Proving Temple's hypothesis for ¹A₁′, ³E₁′ and ¹E₁′ in He₅H⁹⁺ (centred pentagon, R = 1.25 bohr)

Two electrons move in the continuum around fixed nuclei: He(1), He(2), He(3), He(4) and He(5) go round a regular pentagon, at a distance R from H at its centre, where R = 1.25. In atomic units Ĥ = h₁ + h₂ + 1/r₁₂, with h = −∇²/2 − 1/r_H − 2/r_He(1) − 2/r_He(2) − 2/r_He(3) − 2/r_He(4) − 2/r_He(5). Energies omit the nuclear repulsion, 5·2/1.25 + 5·4/1.4695 + 5·4/2.3776 ≈ 30.022. The point group is D5h, with H at (0, 0, 0) and He(1) at (1.25, 0, 0) and the others placed by symmetry. In each of the sectors ¹A₁′ (totally symmetric), ³E₁′ (transforming like x) and ¹E₁′, the levels are E₀ ≤ E₁ ≤ …, with each multiplet counted once. How much repulsion must a bound on E₁ keep for Temple's inequality to bound E₀?

Bounds are rounded outwards (lower ones and ρ down, upper ones up). Gaps and widths come from the printed numbers, and the gaps are rounded up.

For a normalized ψ of K symmetrized correlated Gaussians, λ = ⟨Ĥ⟩ is an upper bound and r = (Ĥ − λ)ψ is the residual. If λ < ρ ≤ E₁, then (Ĥ − E₀)(Ĥ − ρ) ≥ 0, which gives Temple's E₀ ≥ λ − ‖r‖²/(ρ − λ). Even with half its kinetic energy, h is certified to stay above −11.5. So with T the electrons' kinetic energy and any s > 0, Ĥ + c ≥ (T + s)/2 for c = 23 + s/2. Dividing the product by Ĥ + c discounts the residual's short wavelengths, and gives the weighted bound E₀ ≥ λ − μ(ρ + c)/(ρ − λ) for a certified μ ≥ 2⟨r|(T + s)⁻¹|r⟩. Both norms are rounded up far enough to cover the rounding of λ.

The states of h below −3.8 are counted by the eigenvalues above 1 of its Birman–Schwinger kernel. Expanding that in 1710 Sturmians, with a bound on the rest, shows that eigenvalue number 15 is at most 0.955, so there are only 14: 3×a₁′ + 2×e₁′ + 2×e₂′ + a₂″ + e₁″. Gaussian orbitals |i⟩ approximate those, and e₁′ + e₁″ + a₁′ + e₂′ more, marked °, allow for correlation. Bounds on their residuals prove h ≥ Σ eᵢ|i⟩⟨i| − 3.8(1 − P), where P projects on all 21. These are the main ones used below, with their radius about the centre of charge, their mean inverse distance from each kind of centre (which shows where they sit) and their e:

orbital | √⟨r²⟩ | ⟨1/r_H⟩ | ⟨1/r_He(1)⟩ | e
1a₁′ | 1.03 | 1.37 | 0.86 | −8.424
1e₁′ | 1.29 | 0.90 | 0.91 | −7.366
1e₂′ | 1.43 | 0.77 | 0.94 | −6.250
2a₁′ | 1.34 | 1.41 | 0.80 | −5.759
3a₁′ | 1.8 | 0.67 | 0.55 | −4.253
2e₂′ | 1.8 | 0.64 | 0.68 | −4.157
2e₁′ | 2.0 | 0.70 | 0.58 | −4.025
3e₂′° | 2.0 | 0.67 | 0.67 | −2.433

Without repulsion a configuration has its bare energy, the sum of its e. A state with an electron outside P is only known to lie above −8.424 − 3.8 = −12.224, a ceiling on every bound from these orbitals. Bazley's projection restores part of the repulsion: by Cauchy–Schwarz, 1/r₁₂ is at least the operator that is (Q r₁₂ Q)⁻¹ on a set Q of configurations and 0 elsewhere, so that replacement lowers every level. A bound is set either by an eigenvalue of the matrix inside Q or by something left outside. Q starts from the lowest two configurations. Each later step adds the lowest one outside if that holds the bound down, and otherwise the one that gains most at that step. The first few give a certificate: with their bare energies D on a diagonal and a rounded matrix M ≥ Q r₁₂ Q, completing squares in D + M⁻¹ − x leaves as many negative ones as there are eigenvalues below x. That is done with the exact M⁻¹ and shown rounded, without terms under 0.0005, and rounding M and x can leave it a little below the table's row for the same configurations. The conclusions use each table's last row, and not these short certificates. Each table also shows how far below λ the two bounds on E₀ fall with that ρ, rounded up.

¹A₁′ has 4·5/2 (a₁′⊗a₁′) + 3·4/2 (e₁′⊗e₁′) + 3·4/2 (e₂′⊗e₂′) + 1·2/2 (a₂″⊗a₂″) + 2·3/2 (e₁″⊗e₁″) = 26 configurations. With K = 64 (44 s), λ = −15.969504, ‖r‖² = 0.345, s = 5, c = 25.5 and μ = 0.000123.

added to Q | its bare energy | ρ set by | ρ | ρ − λ | Temple gap | weighted gap
nothing |  | (1e₁′)² | −14.732 | 1.237504 | 0.279 | 0.001071
(1a₁′)² | −8.424 − 8.424 = −16.848 | (1e₁′)² | −14.732 | 1.237504 | 0.279 | 0.001071
(1e₁′)² | −7.366 − 7.366 = −14.732 | 1a₁′ 2a₁′ | −14.183 | 1.786504 | 0.194 | 0.000780
1a₁′ 2a₁′ | −8.424 − 5.759 = −14.183 | Q's matrix | −14.047 | 1.922504 | 0.180 | 0.000733
(1e₂′)² | −6.250 − 6.250 = −12.500 | Q's matrix | −14.003 | 1.966504 | 0.176 | 0.000720
1e₁′ 2e₁′ | −7.366 − 4.025 = −11.391 | Q's matrix | −13.984 | 1.985504 | 0.174 | 0.000714
(2a₁′)² | −5.759 − 5.759 = −11.518 | Q's matrix | −13.972 | 1.997504 | 0.173 | 0.000710
all 26 |  | Q's matrix | −13.947 | 2.022504 | 0.171 | 0.000703

Dropping the repulsion already gives ρ > λ. For the first three, with x = −14.048:

rows of M | rows of M⁻¹, to four decimals | diagonal of D + M⁻¹ − x
1.345  −0.407  0.343 | 0.8339  0.1744  −0.1477 | −1.9661
−0.407  1.617  −0.389 | 0.1744  0.6967  0.1430 | 0.0127
0.343  −0.389  1.477 | −0.1477  0.1430  0.7490 | 0.6140

The quadratic form is about −1.966(v₁ − 0.089v₂ + 0.075v₃)² + 0.625(v₃ + 0.208v₂)² + 0.0012v₂². Outside Q nothing is below 1a₁′ 3a₁′ at −12.677, so E₁ ≥ −14.048, against the table's −14.047.

³E₁′ has 4·3 (a₁′⊗e₁′) + 3·3 (e₁′⊗e₂′) + 3·2/2 (e₂′⊗e₂′) + 1·2 (a₂″⊗e₁″) = 26 configurations. With K = 64 (43 s), λ = −15.18467, ‖r‖² = 0.514, s = 5, c = 25.5 and μ = 0.000243.

added to Q | its bare energy | ρ set by | ρ | ρ − λ | Temple gap | weighted gap
nothing |  | 1e₁′ 1e₂′ | −13.616 | 1.56867 | 0.328 | 0.00185
1a₁′ 1e₁′ | −8.424 − 7.366 = −15.790 | 1e₁′ 1e₂′ | −13.616 | 1.56867 | 0.328 | 0.00185
1e₁′ 1e₂′ | −7.366 − 6.250 = −13.616 | 1e₁′ 2a₁′ | −13.125 | 2.05967 | 0.250 | 0.00147
1e₁′ 2a₁′ | −7.366 − 5.759 = −13.125 | Q's matrix | −13.045 | 2.13967 | 0.241 | 0.00142
1e₂′ 2e₂′ | −6.250 − 4.157 = −10.407 | Q's matrix | −13.027 | 2.15767 | 0.239 | 0.00141
1e₂′ 2e₁′ | −6.250 − 4.025 = −10.275 | Q's matrix | −13.022 | 2.16267 | 0.238 | 0.00141
1e₂′ 3e₂′° | −6.250 − 2.433 = −8.683 | Q's matrix | −13.017 | 2.16767 | 0.238 | 0.00140
all 26 |  | Q's matrix | −13.009 | 2.17567 | 0.237 | 0.00140

Dropping the repulsion already gives ρ > λ. For the first three, with x = −13.046:

rows of M | rows of M⁻¹, to four decimals | diagonal of D + M⁻¹ − x
1.817  −0.292  −0.388 | 0.5882  0.0828  0.1148 | −2.1558
−0.292  1.808  0.192 | 0.0828  0.5709  −0.0419 | 0.0009
−0.388  0.192  1.850 | 0.1148  −0.0419  0.5690 | 0.4900

The quadratic form is about −2.156(v₁ − 0.038v₂ − 0.053v₃)² + 0.496(v₃ − 0.076v₂)² + 0.0013v₂². Outside Q nothing is below 1a₁′ 2e₁′ at −12.449, so E₁ ≥ −13.046, against the table's −13.045.

¹E₁′ has 4·3 (a₁′⊗e₁′) + 3·3 (e₁′⊗e₂′) + 3·4/2 (e₂′⊗e₂′) + 1·2 (a₂″⊗e₁″) = 29 configurations. With K = 64 (38 s), λ = −14.83430, ‖r‖² = 0.611, s = 5, c = 25.5 and μ = 0.000546.

added to Q | its bare energy | ρ set by | ρ | ρ − λ | Temple gap | weighted gap
nothing |  | 1e₁′ 1e₂′ | −13.616 | 1.21830 | 0.502 | 0.00533
1a₁′ 1e₁′ | −8.424 − 7.366 = −15.790 | 1e₁′ 1e₂′ | −13.616 | 1.21830 | 0.502 | 0.00533
1e₁′ 1e₂′ | −7.366 − 6.250 = −13.616 | 1e₁′ 2a₁′ | −13.125 | 1.70930 | 0.358 | 0.00396
1e₁′ 2a₁′ | −7.366 − 5.759 = −13.125 | Q's matrix | −12.984 | 1.85030 | 0.331 | 0.00370
(1e₂′)² | −6.250 − 6.250 = −12.500 | Q's matrix | −12.963 | 1.87130 | 0.327 | 0.00366
1e₂′ 2e₂′ | −6.250 − 4.157 = −10.407 | Q's matrix | −12.952 | 1.88230 | 0.325 | 0.00364
1e₂′ 2e₁′ | −6.250 − 4.025 = −10.275 | Q's matrix | −12.947 | 1.88730 | 0.324 | 0.00364
all 29 |  | Q's matrix | −12.930 | 1.90430 | 0.321 | 0.00361

Dropping the repulsion already gives ρ > λ. For the first three, with x = −12.985:

rows of M | rows of M⁻¹, to four decimals | diagonal of D + M⁻¹ − x
1.241  −0.386  0.000 | 0.8676  0.1988  0.0361 | −1.9374
−0.386  1.736  −0.283 | 0.1988  0.6392  0.1160 | 0.0082
0.000  −0.283  1.559 | 0.0361  0.1160  0.6625 | 0.5225

The quadratic form is about −1.937(v₁ − 0.103v₂ − 0.019v₃)² + 0.523(v₃ + 0.229v₂)² + 0.0012v₂². Outside Q nothing is below (1e₂′)² at −12.500, so E₁ ≥ −12.985, against the table's −12.984.

Below, E₀ is enclosed by λ and the smallest gap. Separate Ritz calculations bound E₁ from above. The width of E₀'s enclosure is given relative to the ionization energy (the ion's ground energy, from a separate trial function, less this level's upper bound: −8.423 + 15.969 = 7.546 for ¹A₁′, −8.423 + 15.184 = 6.761 for ³E₁′, −8.423 + 14.834 = 6.411 for ¹E₁′).

sector | leading configurations of E₀ → E₁ (uncertified) | E₀ | width | E₁ | E₁ − E₀
¹A₁′ | (1a₁′)² (97%) → (1e₁′)² (91%) | [−15.970207, −15.969504] | 0.0093% | [−13.947, −13.868] | [2.022, 2.103]
³E₁′ | 1a₁′ 1e₁′ (99%) → 1e₁′ 1e₂′ (99%) | [−15.18607, −15.18467] | 0.021% | [−13.009, −12.975] | [2.175, 2.212]
¹E₁′ | 1a₁′ 1e₁′ (97%) → 1e₁′ 1e₂′ (82%) | [−14.83791, −14.83430] | 0.056% | [−12.93, −12.854] | [1.904, 1.984]

The second Ritz value of ψ's Gaussians, −12.944 in ³E₁′ and −12.832 in ¹E₁′, is above E₁ and would be a false ρ. The lowest triplet is ³E₁′, as the same methods give ³A₂′ ≥ −14.113, ³E₂′ ≥ −14.047, ³A₁′ ≥ −13.534 and at least −13.358 in every other sector.